A one-dimensional cluster ABC with contact forces

The real line holds one particle A of mass 9, one particle B of mass 9 and one particle C of mass 4. H = Σpᵢ²/2mᵢ + Σgᵢⱼδ(xᵢ − xⱼ) over three pairs (ħ = 1), where g(AB) = −2, g(AC) = −3 and g(BC) = 2. Is ABC stable, and where is the bottom E of its spectrum?

Decimal bounds, including those on the margin of stability, are rounded outwards (lower ones down, upper ones up). Percentages come from the printed bounds.

A pair of reduced mass μ has the cusp exp(−κ|x|), with κ = −μg: κ(AB) = 2 × 9/2 = 9, κ(AC) = 3 × 36/13 = 108/13 and κ(BC) = −2 × 36/13 = −72/13. So AB is bound at −½ × 9 × 2 = −9 and AC is bound at −½ × 108/13 × 3 = −162/13.

Hall–Post: the internal kinetic energy is the sum of the pairs' relative ones with weights (mᵢ + mⱼ)/22, and each weight divides that pair's energy. Dropping the BC repulsion leaves E ≥ −9/(9/11) − (162/13)/(13/22) = −5423/169 ≥ −32.0888.

Barta: E is at least the least Hψ/ψ of any positive ψ. The product ψ of the three cusps cancels every δ, and decays in each gap at the rate a = Σκ of the pairs spanning it. With vᵢ = −∂ᵢ ln ψ/mᵢ, the three orderings up to reflection have
ordering | a | v | Hψ/ψ = −Σ½mv² | probability
ABC | 225/13, 36/13 | −25/13, 21/13, 9/13 | −5625/338 − 3969/338 − 162/169 = −4959/169 | 5/34
ACB | 225/13, 45/13 | −25/13, 45/13, 5/13 | −5625/338 − 4050/169 − 225/338 = −6975/169 | 2/17
BAC | 45/13, 36/13 | −5/13, 1/13, 9/13 | −225/338 − 9/338 − 162/169 = −279/169 | 25/34
The least value, in ACB, proves E ≥ −6975/169 ≥ −41.2722. The probabilities go as 1/Πa, and averaging gives E ≤ −135/13 ≤ −10.3846.

The v need not be a gradient. Squaring ∂ᵢ + mᵢvᵢ proves E ≥ −max Σ½mv² whenever the separation speeds of two neighbours, before and after their exchange, add up to at least −2g: 4 for AB, 6 for AC and −4 for BC. The optimum rounds to this, with v reversed and negated in mirror images.
ordering | v | Σ½mv²
ABC | −1.41, 1.41, 0 | 17.8929
ACB | −1.1, 2.49, 0 | 17.8452
BAC | −1.14, 0.04, 2.45 | 17.8604
In BAC, for instance, BA has 1.18 + 2.82 = 4 with ABC and AC has 2.41 + 3.59 = 6 with BCA. Hence E ≥ −17.8929.

For an upper bound, let the rate in a gap depend freely on the two groups that it separates: a = 15 for A–BC, 5.9 for B–AC and 6.2 for C–AB.
ordering | probability | v | Σ½mv² | contacts Σga
ABC | 0.2177 | −5/3, 44/45, 1.55 | 21.61 | −30 + 12.4 = −17.6
ACB | 0.2288 | −5/3, 2.275, 59/90 | 24.79 | −45 + 11.8 = −33.2
BAC | 0.5535 | −59/90, −1/30, 1.55 | 6.744 | −11.8 − 18.6 = −30.4
The unrounded entries give E ≤ −14.1465, and sums of 3, 8 and 24 such functions give −14.6114, −15.0329 and −15.0893 (0.73 s).

Against E ≤ −15.0893, relative gaps are 113% for Hall–Post, 174% for Barta and 18% for the unrounded v, whose bound is −17.8643 (9 ms). Dropping the BC repulsion lowers that to −22.336. Uncertified, the optimum's multipliers (and the trial state) give probability 0.358 (0.496) to BAC, 0.353 (0.266) to ACB and 0.289 (0.238) to ABC, while ⟨δ⟩ is 7.32 (6.70) for AB, 7.03 (7.03) for AC and under 0.01 (2.16) for BC.

Thresholds are −162/13 for B + AC, −9 for C + AB and 0 for A + BC. So ABC is stable, by at least 2.6277 and at most 5.4028, against B + AC.